Bottom of the lowest band, from local energies, in an orthorhombic lattice with space group Pccm

A particle in the infinite continuum has H = −∇² + V, where

V = 0.5 C₁ − 0.4 C₂ + C₃
C₁ = cos x
C₂ = cos y
C₃ = sin x sin y cos z

The coordinates are the phases bᵢ·r of the cell's reciprocal basis, so ∇² = ∂x² + 1.5∂y² + 0.5∂z², with energies in units of ħ²b₁²/2m. Reciprocal vectors G = (h, j, l) have integer entries, and |G|² = h² + 1.5j² + 0.5l². Bound the least energy E₀, which is measured from V's mean.

Bounds are rounded outwards (lower ones down, upper ones up). Percentages come from the printed numbers.

Term by term V ≥ −(0.5×1 + 0.4×1 + 1×1) = −1.9, and subdividing the cell proves V ≥ v = −1.21. To improve on E₀ ≥ −1.21, write H = (∇ + ∇S)†·(∇ + ∇S) + ε, with S real and periodic. Here ε = V + ∇²S − |∇S|² is the local energy of exp(−S). The first term is nonnegative and annihilates exp(−S), so min ε ≤ E₀ ≤ max ε (Barta).

Build S from C₁, C₂ and C₃. Each symmetrized wave C below has −∇²C = tC, so its coefficient in ∇Cᵢ·∇Cⱼ is that in CᵢCⱼ times (tᵢ + tⱼ − t)/2.

wave | t | size at most
C₁ | 1 | 1
C₂ | 1.5 | 1
C₃ | 3 | 1
C₄ = cos 2z | 2 | 1
C₅ = cos x cos y | 2.5 | 1
C₆ = cos 2x | 4 | 1
C₇ = sin 2x sin y cos z | 6 | 1
C₈ = cos 2x cos 2z | 6 | 1
C₉ = cos 2y | 6 | 1
C₁₀ = sin x sin 2y cos z | 7.5 | 1
C₁₁ = cos 2y cos 2z | 8 | 1
C₁₂ = cos 2x cos 2y | 10 | 1
C₁₃ = cos 2x cos 2y cos 2z | 12 | 1

C₁² = 1/2 + (1/2) C₆, so |∇C₁|² = 1/2 − (1/2) C₆
C₁C₂ = C₅, so ∇C₁·∇C₂ = 0
C₁C₃ = (1/2) C₇, so ∇C₁·∇C₃ = −(1/2) C₇
C₂² = 1/2 + (1/2) C₉, so |∇C₂|² = 3/4 − (3/4) C₉
C₂C₃ = (1/2) C₁₀, so ∇C₂·∇C₃ = −(3/4) C₁₀
C₃² = 1/8 + (1/8) C₄ − (1/8) C₆ − (1/8) C₈ − (1/8) C₉ − (1/8) C₁₁ + (1/8) C₁₂ + (1/8) C₁₃, so |∇C₃|² = 3/8 + (1/4) C₄ − (1/8) C₆ + (1/8) C₁₁ − (1/4) C₁₂ − (3/8) C₁₃

For S = s₁C₁ + s₂C₂ + s₃C₃, ε has mean −0.5 s₁² − 0.75 s₂² − 0.375 s₃², and its terms include C₁ times 0.5 − s₁, C₂ times −0.4 − 1.5 s₂ and C₃ times 1 − 3 s₃.

The coefficients 0.5, −4/15 and 1/3 would make ∇²S cancel V. Tuned for a term-by-term estimate, S = 0.33 C₁ − 0.26 C₂ + 0.33 C₃ gives
ε = −0.1459875 + 0.17 C₁ − 0.01 C₂ + 0.01 C₃ − 0.027225 C₄ + 0.0680625 C₆ + 0.1089 C₇ + 0.0507 C₉ − 0.1287 C₁₀ − 0.0136125 C₁₁ + 0.027225 C₁₂ + 0.0408375 C₁₃.
The waves add up to at most 0.6553 in size, so E₀ ≥ −0.802.

Tuned for the true minimum, S = 0.31 C₁ − 0.2 C₂ + 0.27 C₃ gives
ε = −0.1053875 + 0.19 C₁ − 0.1 C₂ + 0.19 C₃ − 0.018225 C₄ + 0.0571625 C₆ + 0.0837 C₇ + 0.03 C₉ − 0.081 C₁₀ − 0.0091125 C₁₁ + 0.018225 C₁₂ + 0.0273375 C₁₃.
At (π/2, π/2, π), ε ≈ −0.346, and subdivision proves −0.361 ≤ ε ≤ 0.31 everywhere.

Since min ε is concave in S, it can be maximized numerically, and then proved by subdivision. The listed waves join S in order of their terms' sizes in the last ε above. The shortfall is measured from the upper end of −0.20157 ≤ E₀ ≤ −0.20156, which Ritz's method and a Schur complement give in 584 fully symmetric functions (the ground state is positive, so it has that symmetry).

waves in S | rounded coefficients of C₁, C₂, C₃ | E₀ ≥ | relative shortfall | time
C₁, C₂ and C₃ | 0.30, −0.20, 0.27 | −0.360 | 79% | 91 ms
+ C₇, C₁₀ | 0.37, −0.25, 0.31 | −0.306 | 52% | 0.2 s
+ C₆, C₉, C₁₃ | 0.42, −0.24, 0.32 | −0.259 | 28% | 0.7 s
+ C₄, C₅, C₈, C₁₁, C₁₂ | 0.42, −0.25, 0.32 | −0.230 | 14% | 4.2 s
+ 13 more from the previous row's ε | 0.45, −0.26, 0.33 | −0.2085 | 3.4% | 0.9 s

Add one wave to C₁, C₂ and C₃ and optimize again, for six of the ten others. C₄ with a rounded coefficient of −0.019 gives E₀ ≥ −0.326 (removing 21% of the shortfall), C₆ with 0.0087 gives −0.347 (8.2%), C₇ with 0.0066 gives −0.354 (3.8%) and C₁₀ with −0.0068 gives −0.334 (16%). C₉ and C₁₃ each remove little or nothing.

Second-order perturbation theory gives −0.5²×(1/2)/1 − 0.4²×(1/2)/1.5 − 1²×(1/8)/3 ≈ −0.2200, which is provably too low, by about 9.1% of |E₀|.